# What squares of pair operators can't prove: 6 electrons in 6 orbitals of the benzenium ion with its C4–H10 bond stretched to 1.25 Å

The benzenium ion (C₆H₇⁺, SMILES C1=C[CH+]C=CC1, with its heavy atoms numbered from the left), with its C4–H10 bond stretched from 1.08 to 1.25 Å. Bond lengths in Å: C1–C2, C4–C5 1.37; C2–C3, C3–C4 1.40. We keep 6 electrons in 6 localized RHF/6-31G* orbitals, and freeze the other 36. Filled in the mean field: 1 = σ(C4–H10), 2 = π(C1–C2–C3), 3 = π(C3–C4–C5). Empty: 4 = π*(C1–C2), 5 = π*(C4–C5), 6 = σ*(C4–H10).

H = Σ h_pq E_pq + ½ Σ (pq|rs) (E_pq E_rs − δ_qr E_ps), where E_pq = a†_p↑ a_q↑ + a†_p↓ a_q↓. It is defined by these rounded integrals, in units of 10 millihartree, with h_pq = h_qp and (pq|rs) = (qp|rs) = (rs|pq). Any others are zero.
h11 = −251, h22 = −182, h33 = −217, h44 = −140, h55 = −174, h66 = −180, h16 = −22, h23 = −8, h24 = 8, h25 = −2, h34 = −7, h35 = −21, h45 = −8
(11|11) = 65, (11|22) = 18, (11|33) = 36, (11|44) = 16, (11|55) = 34, (11|66) = 61, (22|22) = 41, (22|33) = 23, (22|44) = 41, (22|55) = 21, (22|66) = 18, (33|33) = 41, (33|44) = 21, (33|55) = 41, (33|66) = 36, (44|44) = 50, (44|55) = 21, (44|66) = 16, (55|55) = 50, (55|66) = 33, (66|66) = 63
(13|13) = 2, (15|15) = 2, (16|16) = 16, (23|23) = 1, (24|24) = 11, (25|25) = 1, (34|34) = 1, (35|35) = 11, (36|36) = 1, (45|45) = 1, (56|56) = 1
(11|16) = 2, (11|23) = 1, (11|24) = −1, (11|25) = 1, (11|34) = 3, (11|35) = 9, (11|45) = 2, (22|16) = 3, (22|23) = 1, (22|24) = −3, (22|25) = −3, (22|34) = −2, (22|35) = 1, (22|45) = 1, (33|16) = 8, (33|23) = 1, (33|24) = −1, (33|25) = 2, (33|34) = 3, (33|35) = 3, (33|45) = 1, (44|16) = 2, (44|23) = −2, (44|24) = 5, (44|25) = −3, (44|34) = −4, (44|45) = −1, (55|16) = 8, (55|23) = −2, (55|25) = 4, (55|34) = 3, (55|35) = −5, (55|45) = −1, (66|16) = −1, (66|23) = 1, (66|24) = −1, (66|25) = 1, (66|34) = 3, (66|35) = 8, (66|45) = 2
(13|15) = 2, (13|36) = 1, (13|56) = 1, (15|36) = 1, (15|56) = 1, (16|34) = 1, (16|35) = 3, (16|45) = 1, (23|24) = −2, (23|35) = 2, (23|45) = 1, (24|25) = 1, (24|34) = −1, (24|35) = −1, (24|45) = −2, (25|34) = 1, (25|35) = −1, (34|35) = 1, (35|45) = 2, (36|56) = 1

Proved bounds are rounded outwards, and gaps and percentages come from the printed numbers. Means, estimates and other approximate numbers below are rounded one at a time, so a list of them can miss its exact total in the last digit, and one that shows as zero may just be small.

A lower bound L on the lowest energy E of 6 electrons is proved by writing H − L as a sum of squares |A|² = A†A, plus terms that vanish for 6 electrons. Suppose that each A is a linear combination of annihilators and products of two annihilators, or is the adjoint of one. These are the D and Q conditions on the two-electron density matrix. How high can L be? It can't exceed the mean of H under any linear rule for taking means that gives 1 the mean 1, those vanishing terms the mean 0, and each such square a nonnegative mean, even if no state has those means. The aim is to build such a rule by hand, with as low an energy as possible, and then to find a square of another type that rules it out.

## How pairs couple

The mean-field determinant Φ = |222000⟩ has the energy −2·251 − 2·182 − 2·217 + 65 + 41 + 41 + 4·18 + 4·36 + 4·23 − 2·2 − 2·1 = −851. Let P_pp = a_p↓ a_p↑ and P_pq = a_q↓ a_p↑ + a_p↓ a_q↑ remove singlet pairs, and let R_pq = (√2 a_q↑ a_p↑, a_q↓ a_p↑ + a_q↑ a_p↓, √2 a_q↓ a_p↓) remove a triplet pair. Write P12 for P_pq with p = 1 and q = 2, and so on. Each of these operators with p ≠ q is √2 times a normalized one.

H moves a normalized pair from the filled orbitals i, j to the empty orbitals a, b with the amplitude (ia|jb) + (ib|ja) for a singlet and (ia|jb) − (ib|ja) for a triplet, except that each doubly occupied orbital brings a factor 1/√2. Where that factor occurs once, we use 0.7, which keeps the numbers rational and just shrinks that excitation by 1%.

| singlet from | to 44 | to 45 | to 46 | to 55 | to 56 | to 66 |
| --- | --- | --- | --- | --- | --- | --- |
| 11 | 0 | 0 | 0 | 2 | 0 | 16 |
| 12 | 0 | 0 | 0 | 0 | 0 | 0 |
| 13 | 0 | 0 | 1 | 0 | 4 | 0 |
| 22 | 11 | 1.4 | 0 | 1 | 0 | 0 |
| 23 | −1.4 | 0 | 0 | −1.4 | 0 | 0 |
| 33 | 1 | 1.4 | 0 | 11 | 0 | 1 |

| triplet from | to 45 | to 46 | to 56 |
| --- | --- | --- | --- |
| 12 | 0 | 0 | 0 |
| 13 | 0 | −1 | −2 |
| 23 | −2 | 0 | 0 |

## A density matrix that no state has

In a real state, each excitation with the amplitude t has to be paid for with a probability t² of being excited. But pair operators can't tell whether several excitations share the same probability. Choose some filled orbitals and as many empty ones, and let Ω be Φ with all the electrons of the first moved into the second. Match the pairs in the first set one-to-one with those in the second, singlets with singlets and triplets with triplets, and let χ be the sum of those pair excitations of Φ, each with the sign that lowers the energy. Then take means with
ρ = (|Φ⟩⟨Φ| + t |χ⟩⟨Φ| + t |Φ⟩⟨χ| + t² |Ω⟩⟨Ω|)/(1 + t²).
With two or more orbitals in each set, this isn't a positive operator. But if A removes two electrons, with the vectors of coefficients x on the chosen filled pairs and y on the chosen empty ones, then |AΦ| ≥ |x|, |AΩ| ≥ |y| and |⟨Aχ|AΦ⟩| ≤ |x||y|. So the mean of |A|² is at least (|x| − t|y|)²/(1 + t²) ≥ 0. The same holds if A adds two, with x and y exchanged, and operators that add or remove one electron don't see χ at all. With v = −⟨χ|H|Φ⟩, which is the sum of the sizes of the matched amplitudes with each triplet counted three times, and Δ for the energy of Ω above Φ, the mean of H lies (2tv − t²Δ)/(1 + t²) below that in Φ. The best t makes this √(Δ²/4 + v²) − Δ/2. Of the choices that empty just one orbital, the table has only the main ones.

| emptied | filled | v for the best matching | Δ | lowering |
| --- | --- | --- | --- | --- |
| 1 | 6 | 16 | 142 | 1.78 |
| 2 | 4 | 11 | 77 | 1.54 |
| 3 | 5 | 11 | 79 | 1.50 |
| 12 | 45 | 2 + 11 = 13 | 236 | 0.71 |
| 12 | 46 | 16 + 11 = 27 | 219 | 3.28 |
| 12 | 56 | 16 + 1 = 17 | 277 | 1.04 |
| 13 | 45 | 11 | 306 | 0.39 |
| 13 | 46 | 16 + 1 + 1 + 3·1 = 21 | 279 | 1.57 |
| 13 | 56 | 16 + 4 + 11 + 3·2 = 37 | 217 | 6.14 |
| 23 | 45 | 11 + 11 + 3·2 = 28 | 164 | 4.65 |
| 23 | 46 | 11 + 1 = 12 | 227 | 0.63 |
| 23 | 56 | 11 | 293 | 0.41 |
| 123 | 456 | 16 + 4 + 11 + 11 + 3·2 + 3·2 = 54 | 302 | 9.37 |

The best choice has Ω = |000222⟩ and
χ = (−P66†P11 − 0.5 P56†P13 − P44†P22 − P55†P33 + 0.5 R56†·R13 + 0.5 R45†·R23) Φ.
The best t is the unrounded lowering divided by v, so take t = 0.17. The mean of H is then −851 − 9.6322/1.0289 ≤ −860.36, and no proof from these squares can give a higher L.

For comparison, diagonalizing gives E ≈ −856.53, and solving the semidefinite program shows that the best such proof gives L ≈ −862.99 (both computed, not proved). So the true correlation energy is about 5.53, these squares allow 11.99, and ρ accounts for 59% of the difference.

## Looking for a square that it makes negative

The flaw in ρ is that one rare event, Ω, supports many excitations at once. An operator that undoes one electron's excitation can see that, because it meets every pair excitation that this electron is part of. So try squares of A + Σ c B, where A is E_ia, or the spin vector S_ia = ½ a_i† σ a_a with σ the Pauli matrices, and each B is an excitation E_bj or S_bj. Here i and j are among the orbitals that Ω empties, and a and b among those that it fills. Leaving out the factor 1/(1 + t²), the mean of |E_ia|² is 2t², from Ω, that of |E_bj|² is 2, from Φ, and that of E_ia†E_bj is t m, where m = ⟨χ|E_ai E_bj|Φ⟩. Different B have no cross terms. The best coefficients are therefore c = −t m/2, and leave (2 − Σ m²/2) t². For spin vectors, with m = ⟨χ|S_ai·S_bj|Φ⟩, each 2 becomes 1.5.

| A | m | lowest mean, divided by t² |
| --- | --- | --- |
| E14 | none | 2.00 |
| E16 | −2 with E61, −4 with E53 | −8.00 |
| E24 | −2 with E42, 3 with E53 | −4.50 |
| E25 | −3 with E43 | −2.50 |
| E26 | none | 2.00 |
| E34 | −3 with E52 | −2.50 |
| E35 | −4 with E61, 3 with E42, −2 with E53 | −12.50 |
| S14 | none | 1.50 |
| S24 | 1.5 with S42, 0.75 with S53 | −0.38 |
| S25 | −0.75 with S43 | 1.13 |
| S26 | none | 1.50 |
| S34 | −0.75 with S52 | 1.13 |
| S35 | 0.75 with S42, 1.5 with S53 | −0.38 |

The lowest mean is exactly zero for the other choices of A, which are E15, E36, S15, S16 and S36.

So ρ fails the G condition. Take the square |E35 + 0.34 E61 − 0.26 E42 + 0.17 E53|². Its values in Φ, between Φ and χ, and in Ω are 0.4242, −2.48 and 2, so its mean is
(0.4242 − 4.96 t + 2 t²)/(1 + t²) ≈ −0.35.
A square can't have a negative mean in any state, so no state, pure or mixed, has the one- and two-electron density matrices of ρ.

## What such squares add to the proof

A square can raise L only if it is negative under every rule that reaches L, and it stays useful in a tight proof only if it is nearly zero in the true ground state. These can pull apart, so beside each of the most negative ones, up to five in all, try the same operators with the coefficients that make it smallest in the ground state. The last column is the rise in the best L when that one square is allowed too (computed, not proved).

| operator to square | mean with ρ | mean in the ground state | rise in L |
| --- | --- | --- | --- |
| E16 + 0.17 E61 + 0.34 E53 | −0.225 | 0.199 | 0.00 |
| E16 + 0.11 E61 + 0.03 E53 | −0.031 | 0.001 | 0.00 |
| E24 + 0.17 E42 − 0.26 E53 | −0.126 | 0.110 | 0.00 |
| E24 + 0.14 E42 − 0.03 E53 | −0.026 | 0.002 | 0.00 |
| E25 + 0.26 E43 | −0.070 | 0.097 | 0.20 |
| E25 + 0.04 E43 | 0.020 | 0.004 | 0.00 |
| E34 + 0.26 E52 | −0.070 | 0.096 | 0.24 |
| E34 + 0.04 E52 | 0.020 | 0.002 | 0.00 |
| E35 + 0.34 E61 − 0.26 E42 + 0.17 E53 | −0.351 | 0.305 | 0.66 |
| E35 + 0.03 E61 − 0.03 E42 + 0.14 E53 | −0.064 | 0.004 | 0.30 |

## Result

It is proved that squares of pair operators alone can't give a bound above −860.36 for this Hamiltonian, which is about 38 millihartree below the computed E. With all the squares in the last table they would give about −862.21, and with every square of a one-electron operator (the full G condition) about −856.79.

# The same method for 6 electrons in 6 orbitals of the benzenium ion with its C4–H10 bond stretched to 1.70 Å

The benzenium ion (C₆H₇⁺, SMILES C1=C[CH+]C=CC1, with its heavy atoms numbered from the left), with its C4–H10 bond stretched from 1.08 to 1.70 Å. Bond lengths in Å: C1–C2, C4–C5 1.37; C2–C3, C3–C4 1.40. We keep 6 electrons in 6 localized RHF/6-31G* orbitals, and freeze the other 36. Filled in the mean field: 1 = σ(C4–H10), 2 = π(C1–C2–C3), 3 = π(C3–C4–C5). Empty: 4 = π*(C1–C2), 5 = π*(C4–C5), 6 = σ*(C4–H10).

H = Σ h_pq E_pq + ½ Σ (pq|rs) (E_pq E_rs − δ_qr E_ps), where E_pq = a†_p↑ a_q↑ + a†_p↓ a_q↓. It is defined by these rounded integrals, in units of 10 millihartree, with h_pq = h_qp and (pq|rs) = (qp|rs) = (rs|pq). Any others are zero.
h11 = −219, h22 = −180, h33 = −212, h44 = −139, h55 = −169, h66 = −182, h16 = −26, h23 = −8, h24 = 7, h25 = −2, h34 = −6, h35 = −18, h45 = −7
(11|11) = 53, (11|22) = 17, (11|33) = 33, (11|44) = 15, (11|55) = 31, (11|66) = 53, (22|22) = 41, (22|33) = 23, (22|44) = 41, (22|55) = 21, (22|66) = 17, (33|33) = 41, (33|44) = 21, (33|55) = 41, (33|66) = 33, (44|44) = 50, (44|55) = 21, (44|66) = 15, (55|55) = 49, (55|66) = 31, (66|66) = 56
(13|13) = 1, (15|15) = 1, (16|16) = 17, (23|23) = 1, (24|24) = 11, (25|25) = 1, (34|34) = 1, (35|35) = 11, (36|36) = 1, (45|45) = 1, (56|56) = 1
(11|16) = 2, (11|23) = 1, (11|24) = −1, (11|25) = 1, (11|34) = 3, (11|35) = 7, (11|45) = 2, (22|16) = 3, (22|23) = 1, (22|24) = −3, (22|25) = −3, (22|34) = −2, (22|35) = 1, (22|45) = 1, (33|16) = 9, (33|23) = 1, (33|24) = −1, (33|25) = 2, (33|34) = 3, (33|35) = 3, (33|45) = 1, (44|16) = 3, (44|23) = −2, (44|24) = 5, (44|25) = −3, (44|34) = −4, (44|45) = −1, (55|16) = 9, (55|23) = −2, (55|25) = 4, (55|34) = 3, (55|35) = −5, (55|45) = −1, (66|16) = −1, (66|23) = 1, (66|24) = −1, (66|25) = 1, (66|34) = 3, (66|35) = 7, (66|45) = 2
(13|15) = 1, (13|36) = 1, (13|56) = 1, (15|36) = 1, (15|56) = 1, (16|34) = 1, (16|35) = 4, (16|45) = 1, (23|24) = −2, (23|35) = 2, (23|45) = 1, (24|25) = 1, (24|34) = −1, (24|35) = −1, (24|45) = −2, (25|34) = 1, (25|35) = −1, (34|35) = 1, (35|45) = 2, (36|56) = 1

A lower bound L on the lowest energy E of 6 electrons is proved by writing H − L as a sum of squares |A|² = A†A, plus terms that vanish for 6 electrons. Suppose that each A is a linear combination of annihilators and products of two annihilators, or is the adjoint of one.

## How pairs couple

The mean-field determinant Φ = |222000⟩ has the energy −2·219 − 2·180 − 2·212 + 53 + 41 + 41 + 4·17 + 4·33 + 4·23 − 2·1 − 2·1 = −799.

| singlet from | to 44 | to 45 | to 46 | to 55 | to 56 | to 66 |
| --- | --- | --- | --- | --- | --- | --- |
| 11 | 0 | 0 | 0 | 1 | 0 | 17 |
| 12 | 0 | 0 | 0 | 0 | 0 | 0 |
| 13 | 0 | 0 | 1 | 0 | 5 | 0 |
| 22 | 11 | 1.4 | 0 | 1 | 0 | 0 |
| 23 | −1.4 | 0 | 0 | −1.4 | 0 | 0 |
| 33 | 1 | 1.4 | 0 | 11 | 0 | 1 |

| triplet from | to 45 | to 46 | to 56 |
| --- | --- | --- | --- |
| 12 | 0 | 0 | 0 |
| 13 | 0 | −1 | −3 |
| 23 | −2 | 0 | 0 |

## A density matrix that no state has

Of the choices that empty just one orbital, the table has only the main ones.

| emptied | filled | v for the best matching | Δ | lowering |
| --- | --- | --- | --- | --- |
| 1 | 6 | 17 | 77 | 3.59 |
| 2 | 4 | 11 | 75 | 1.58 |
| 3 | 5 | 11 | 78 | 1.52 |
| 12 | 45 | 1 + 11 = 12 | 205 | 0.70 |
| 12 | 46 | 17 + 11 = 28 | 152 | 4.99 |
| 12 | 56 | 17 + 1 = 18 | 213 | 1.51 |
| 13 | 45 | 11 | 269 | 0.45 |
| 13 | 46 | 17 + 1 + 1 + 3·1 = 22 | 214 | 2.24 |
| 13 | 56 | 17 + 5 + 11 + 3·3 = 42 | 155 | 10.65 |
| 23 | 45 | 11 + 11 + 3·2 = 28 | 161 | 4.73 |
| 23 | 46 | 11 + 1 = 12 | 176 | 0.81 |
| 23 | 56 | 11 | 239 | 0.51 |
| 123 | 456 | 17 + 5 + 11 + 11 + 3·3 + 3·2 = 59 | 238 | 13.82 |

The best choice has Ω = |000222⟩ and
χ = (−P66†P11 − 0.5 P56†P13 − P44†P22 − P55†P33 + 0.5 R56†·R13 + 0.5 R45†·R23) Φ.
The best t is the unrounded lowering divided by v, so take t = 0.23. The mean of H is then −799 − 14.5498/1.0529 ≤ −812.81, and no proof from these squares can give a higher L.

For comparison, diagonalizing gives E ≈ −806.57, and solving the semidefinite program shows that the best such proof gives L ≈ −816.03 (both computed, not proved). So the true correlation energy is about 7.57, these squares allow 17.03, and ρ accounts for 66% of the difference.

## Looking for a square that it makes negative

| A | m | lowest mean, divided by t² |
| --- | --- | --- |
| E14 | none | 2.00 |
| E16 | −2 with E61, −4 with E53 | −8.00 |
| E24 | −2 with E42, 3 with E53 | −4.50 |
| E25 | −3 with E43 | −2.50 |
| E26 | none | 2.00 |
| E34 | −3 with E52 | −2.50 |
| E35 | −4 with E61, 3 with E42, −2 with E53 | −12.50 |
| S14 | none | 1.50 |
| S24 | 1.5 with S42, 0.75 with S53 | −0.38 |
| S25 | −0.75 with S43 | 1.13 |
| S26 | none | 1.50 |
| S34 | −0.75 with S52 | 1.13 |
| S35 | 0.75 with S42, 1.5 with S53 | −0.38 |

The lowest mean is exactly zero for the other choices of A, which are E15, E36, S15, S16 and S36.

So ρ fails the G condition. Take the square |E35 + 0.46 E61 − 0.35 E42 + 0.23 E53|². Its values in Φ, between Φ and χ, and in Ω are 0.774, −3.35 and 2, so its mean is
(0.774 − 6.7 t + 2 t²)/(1 + t²) ≈ −0.63.
A square can't have a negative mean in any state, so no state, pure or mixed, has the one- and two-electron density matrices of ρ.

## What such squares add to the proof

The last column is the rise in the best L when that one square is allowed too (computed, not proved).

| operator to square | mean with ρ | mean in the ground state | rise in L |
| --- | --- | --- | --- |
| E16 + 0.23 E61 + 0.46 E53 | −0.402 | 0.344 | 0.00 |
| E16 + 0.21 E61 + 0.04 E53 | −0.066 | 0.001 | 0.00 |
| E24 + 0.23 E42 − 0.35 E53 | −0.226 | 0.223 | 0.00 |
| E24 + 0.15 E42 − 0.02 E53 | −0.013 | 0.004 | 0.00 |
| E25 + 0.35 E43 | −0.126 | 0.180 | 0.11 |
| E25 + 0.05 E43 | 0.040 | 0.004 | 0.02 |
| E34 + 0.35 E52 | −0.126 | 0.181 | 0.15 |
| E34 + 0.05 E52 | 0.040 | 0.004 | 0.01 |
| E35 + 0.46 E61 − 0.35 E42 + 0.23 E53 | −0.628 | 0.561 | 0.20 |
| E35 + 0.04 E61 − 0.02 E42 + 0.14 E53 | −0.077 | 0.004 | 0.00 |

## Result

It is proved that squares of pair operators alone can't give a bound above −812.81 for this Hamiltonian, which is about 62 millihartree below the computed E. With all the squares in the last table they would give about −815.73, and with every square of a one-electron operator (the full G condition) about −806.90.

# The same method for 6 electrons in 6 orbitals of the benzenium ion with its C4–H10 bond stretched to 2.40 Å

The benzenium ion (C₆H₇⁺, SMILES C1=C[CH+]C=CC1, with its heavy atoms numbered from the left), with its C4–H10 bond stretched from 1.08 to 2.40 Å. Bond lengths in Å: C1–C2, C4–C5 1.37; C2–C3, C3–C4 1.40. We keep 6 electrons in 6 localized RHF/6-31G* orbitals, and freeze the other 36. Filled in the mean field: 1 = σ(C4–H10), 2 = π(C1–C2–C3), 3 = π(C3–C4–C5). Empty: 4 = π*(C1–C2), 5 = π*(C4–C5), 6 = σ*(C4–H10).

H = Σ h_pq E_pq + ½ Σ (pq|rs) (E_pq E_rs − δ_qr E_ps), where E_pq = a†_p↑ a_q↑ + a†_p↓ a_q↓. It is defined by these rounded integrals, in units of 10 millihartree, with h_pq = h_qp and (pq|rs) = (qp|rs) = (rs|pq). Any others are zero.
h11 = −191, h22 = −179, h33 = −206, h44 = −138, h55 = −165, h66 = −172, h16 = −31, h23 = −8, h24 = 7, h25 = −2, h34 = −5, h35 = −17, h45 = −7
(11|11) = 44, (11|22) = 16, (11|33) = 30, (11|44) = 15, (11|55) = 29, (11|66) = 45, (22|22) = 41, (22|33) = 23, (22|44) = 41, (22|55) = 21, (22|66) = 16, (33|33) = 41, (33|44) = 21, (33|55) = 41, (33|66) = 29, (44|44) = 49, (44|55) = 21, (44|66) = 14, (55|55) = 49, (55|66) = 28, (66|66) = 49
(13|13) = 1, (15|15) = 1, (16|16) = 18, (23|23) = 1, (24|24) = 11, (25|25) = 1, (34|34) = 1, (35|35) = 11, (36|36) = 1, (45|45) = 1, (56|56) = 1
(11|16) = 3, (11|23) = 1, (11|24) = −1, (11|25) = 1, (11|34) = 3, (11|35) = 6, (11|45) = 1, (22|16) = 4, (22|23) = 1, (22|24) = −3, (22|25) = −3, (22|34) = −2, (22|35) = 1, (22|45) = 1, (33|16) = 11, (33|23) = 1, (33|24) = −1, (33|25) = 2, (33|34) = 3, (33|35) = 3, (33|45) = 1, (44|16) = 3, (44|23) = −2, (44|24) = 5, (44|25) = −3, (44|34) = −4, (44|45) = −1, (55|16) = 10, (55|23) = −2, (55|25) = 4, (55|34) = 3, (55|35) = −5, (55|45) = −1, (66|16) = −2, (66|23) = 1, (66|24) = −1, (66|25) = 1, (66|34) = 2, (66|35) = 6, (66|45) = 1
(13|15) = 1, (13|36) = 1, (13|56) = 1, (15|36) = 1, (15|56) = 1, (16|34) = 1, (16|35) = 4, (16|45) = 1, (23|24) = −2, (23|35) = 2, (23|45) = 1, (24|25) = 1, (24|34) = −1, (24|35) = −1, (24|45) = −2, (25|34) = 1, (25|35) = −1, (34|35) = 1, (35|45) = 2, (36|56) = 1

A lower bound L on the lowest energy E of 6 electrons is proved by writing H − L as a sum of squares |A|² = A†A, plus terms that vanish for 6 electrons. Suppose that each A is a linear combination of annihilators and products of two annihilators, or is the adjoint of one.

## How pairs couple

The mean-field determinant Φ = |222000⟩ has the energy −2·191 − 2·179 − 2·206 + 44 + 41 + 41 + 4·16 + 4·30 + 4·23 − 2·1 − 2·1 = −754.

| singlet from | to 44 | to 45 | to 46 | to 55 | to 56 | to 66 |
| --- | --- | --- | --- | --- | --- | --- |
| 11 | 0 | 0 | 0 | 1 | 0 | 18 |
| 12 | 0 | 0 | 0 | 0 | 0 | 0 |
| 13 | 0 | 0 | 1 | 0 | 5 | 0 |
| 22 | 11 | 1.4 | 0 | 1 | 0 | 0 |
| 23 | −1.4 | 0 | 0 | −1.4 | 0 | 0 |
| 33 | 1 | 1.4 | 0 | 11 | 0 | 1 |

| triplet from | to 45 | to 46 | to 56 |
| --- | --- | --- | --- |
| 12 | 0 | 0 | 0 |
| 13 | 0 | −1 | −3 |
| 23 | −2 | 0 | 0 |

## A density matrix that no state has

Of the choices that empty just one orbital, the table has only the main ones.

| emptied | filled | v for the best matching | Δ | lowering |
| --- | --- | --- | --- | --- |
| 1 | 6 | 18 | 39 | 7.04 |
| 12 | 45 | 1 + 11 = 12 | 181 | 0.79 |
| 12 | 46 | 18 + 11 = 29 | 113 | 7.01 |
| 12 | 56 | 18 + 1 = 19 | 173 | 2.06 |
| 13 | 45 | 11 | 235 | 0.51 |
| 13 | 46 | 18 + 1 + 1 + 3·1 = 23 | 177 | 2.94 |
| 13 | 56 | 18 + 5 + 11 + 3·3 = 43 | 117 | 14.10 |
| 23 | 45 | 11 + 11 + 3·2 = 28 | 164 | 4.65 |
| 23 | 46 | 11 + 1 = 12 | 154 | 0.93 |
| 23 | 56 | 11 | 208 | 0.58 |
| 123 | 456 | 18 + 5 + 11 + 11 + 3·3 + 3·2 = 60 | 199 | 16.69 |

The best choice has Ω = |000222⟩ and
χ = (−P66†P11 − 0.5 P56†P13 − P44†P22 − P55†P33 + 0.5 R56†·R13 + 0.5 R45†·R23) Φ.
The best t is the unrounded lowering divided by v, so take t = 0.28. The mean of H is then −754 − 17.9984/1.0784 ≤ −770.68, and no proof from these squares can give a higher L.

For comparison, diagonalizing gives E ≈ −765.27, and solving the semidefinite program shows that the best such proof gives L ≈ −784.19 (both computed, not proved). So the true correlation energy is about 11.27, these squares allow 30.19, and ρ accounts for 29% of the difference.

## Looking for a square that it makes negative

| A | m | lowest mean, divided by t² |
| --- | --- | --- |
| E14 | none | 2.00 |
| E16 | −2 with E61, −4 with E53 | −8.00 |
| E24 | −2 with E42, 3 with E53 | −4.50 |
| E25 | −3 with E43 | −2.50 |
| E26 | none | 2.00 |
| E34 | −3 with E52 | −2.50 |
| E35 | −4 with E61, 3 with E42, −2 with E53 | −12.50 |
| S14 | none | 1.50 |
| S24 | 1.5 with S42, 0.75 with S53 | −0.38 |
| S25 | −0.75 with S43 | 1.13 |
| S26 | none | 1.50 |
| S34 | −0.75 with S52 | 1.13 |
| S35 | 0.75 with S42, 1.5 with S53 | −0.38 |

The lowest mean is exactly zero for the other choices of A, which are E15, E36, S15, S16 and S36.

So ρ fails the G condition. Take the square |E35 + 0.56 E61 − 0.42 E42 + 0.28 E53|². Its values in Φ, between Φ and χ, and in Ω are 1.1368, −4.06 and 2, so its mean is
(1.1368 − 8.12 t + 2 t²)/(1 + t²) ≈ −0.91.
A square can't have a negative mean in any state, so no state, pure or mixed, has the one- and two-electron density matrices of ρ.

## What such squares add to the proof

The last column is the rise in the best L when that one square is allowed too (computed, not proved).

| operator to square | mean with ρ | mean in the ground state | rise in L |
| --- | --- | --- | --- |
| E16 + 0.28 E61 + 0.56 E53 | −0.582 | 0.576 | 0.00 |
| E16 + 0.39 E61 + 0.03 E53 | −0.038 | 0.015 | 0.00 |
| E24 + 0.28 E42 − 0.42 E53 | −0.327 | 0.341 | 0.00 |
| E24 + 0.15 E42 − 0.03 E53 | −0.014 | 0.005 | 0.00 |
| E25 + 0.42 E43 | −0.182 | 0.275 | 0.34 |
| E25 + 0.04 E43 | 0.086 | 0.004 | 0.36 |
| E34 + 0.42 E52 | −0.182 | 0.279 | 0.00 |
| E34 + 0.04 E52 | 0.086 | 0.007 | 0.00 |
| E35 + 0.56 E61 − 0.42 E42 + 0.28 E53 | −0.909 | 0.820 | 0.00 |
| E35 + 0.04 E61 − 0.03 E42 + 0.14 E53 | −0.089 | 0.002 | 0.00 |

## Result

It is proved that squares of pair operators alone can't give a bound above −770.68 for this Hamiltonian, which is about 54 millihartree below the computed E. With all the squares in the last table they would give about −783.83, and with every square of a one-electron operator (the full G condition) about −765.84.